Random pinning in a harmonic triangular superlattice: the zero-point energy

Atoms of mass 1 (A) and 2 (B) on the infinite triangular superlattice (a triangular lattice with A on one of its three sublattices and B on the others) have one displacement x each. An A site (1/3 of all) has 6 AB bonds, and a B site has 3 AB bonds and 3 BB bonds. A bond costs ½K(x_i − x_j)², with K = 4 (AB) and 1 (BB), and each site has a tether 8x². Independently, with probability 1/4, each tether is removed.
Bound the quantum ground-state energy per atom, e, with ħ = 1.

Bounds and ranges, including those in percent, are rounded outwards (lower ends down, upper ends up). Gaps and other percentages come from the printed bounds.

Let ξ = 1 or 0 be the factor on a tether's stiffness, so that ξ_k = ⟨ξᵏ⟩ = 3/4 for every k ≥ 1. With D the force-constant matrix in mass-weighted coordinates, e = ½ tr √D per atom. This is 2.348721 to 2.348722 if every ξ = 1, and 1.671112 to 1.671161 if every ξ = 0. It is jointly concave in the ξ's and, as a trace norm, jointly convex in their square roots. By Jensen's inequality, the uniform crystal with ξ = 3/4 gives e ≤ 2.204, and that with ξ = 9/16 = ⟨√ξ⟩² gives e ≥ 2.086. Raising one ξ lowers D^(−1/2), and with it the slope of e in any other, so e is also concave in the probability. Two pure domains thus give e ≥ 3/4 × 2.348721 + 1/4 × 1.671112 ≥ 2.179.

At most μ₀ = 1 mode per atom can have ω > 0. The moments μ_k = tr Dᵏ per atom are sums over closed walks on the atoms. Staying has the weight (24 + 16ξ)/m on A and (15 + 16ξ)/m on B, and stepping along a bond −K/m. Using one tether j times brings a factor ξ_j:
μ₁ = 13 + (32/3)ξ₁ = 21
μ₂ = 262 + 336ξ₁ + 128ξ₂ = 610
μ₃ = 12729/2 + 11280ξ₁ + 7104ξ₂ + (5120/3)ξ₃ = 42865/2
μ₄ = 659995/4 + 379024ξ₁ + 329920ξ₂ + 8256ξ₁² + 141312ξ₃ + 24576ξ₄ = 3303067/4

Now 2e sums ω over the modes, and μ_k sums ω²ᵏ. By Hölder's inequality, e ≤ ½√(μ₀μ₁) ≤ 2.2913 and e ≥ ½√(μ₁³/μ₂) ≥ 1.9482. Polynomials that are nonnegative for ω ≥ 0 and have no odd power beyond ω, summed over the modes, do better:
(ω − 4)²(ω − 6)²(ω² + 20ω + 124) = ω⁶ − 128ω⁴ + 9328ω² − 48000ω + 71424 ≥ 0, so 96000e ≤ 71424μ₀ + 9328μ₁ − 128μ₂ + μ₃, or e ≤ 2.1945.
ω(ω − 4)²(ω − 6)²(31ω³ + 620ω² + 4444ω + 12000) = 31ω⁸ − 3368ω⁶ + 137968ω⁴ − 3200256ω² + 6912000ω ≥ 0, so 13824000e ≥ 3200256μ₁ − 137968μ₂ + 3368μ₃ − 31μ₄, or e ≥ 2.1434.

Such polynomials with n double roots need the moments up to μ_2n, and the best roots are Gauss nodes. The moments are exact, from an expansion in the fluctuations of ξ with the listed number of terms.
n | μ_2n/μ_(2n−1) | terms | e ≥ | e ≤ | gap/upper bound | seconds from n − 1 to n
2 | 38.5 | 64 | 2.154 | 2.191 | 1.7% | 0.003
3 | 41.0 | 232 | 2.1747 | 2.1842 | 0.43% | 0.005
4 | 41.6 | 796 | 2.18105 | 2.18315 | 0.096% | 0.008
5 | 41.8 | 2620 | 2.18250 | 2.18304 | 0.025% | 0.02
6 | 41.9 | 8470 | 2.182876 | 2.182991 | 0.0053% | 0.06
8 | 42.1 | 84412 | 2.182970 | 2.182984 | 0.00064% | 0.7
9 | 42.2 | 262700 | 2.182979 | 2.182983 | 0.00018% | 2
In all, 2.182979 ≤ e ≤ 2.182983.

The random mixture lies 0.167% to 0.169% above two pure domains. At other probabilities, with n = 10:
probability | μ₁ | μ₂ | e ≥ | e ≤ | excess over domains
0.1 | 22.6 | 679.6 | 2.282612 | 2.282613 | 0.072% to 0.073%
0.5 | 55/3 | 494 | 2.015452 | 2.015465 | 0.274% to 0.277%
0.75 | 47/3 | 378 | 1.845390 | 1.845513 | 0.262% to 0.272%
0.9 | 211/15 | 308.4 | 1.74132 | 1.74179 | 0.13% to 0.17%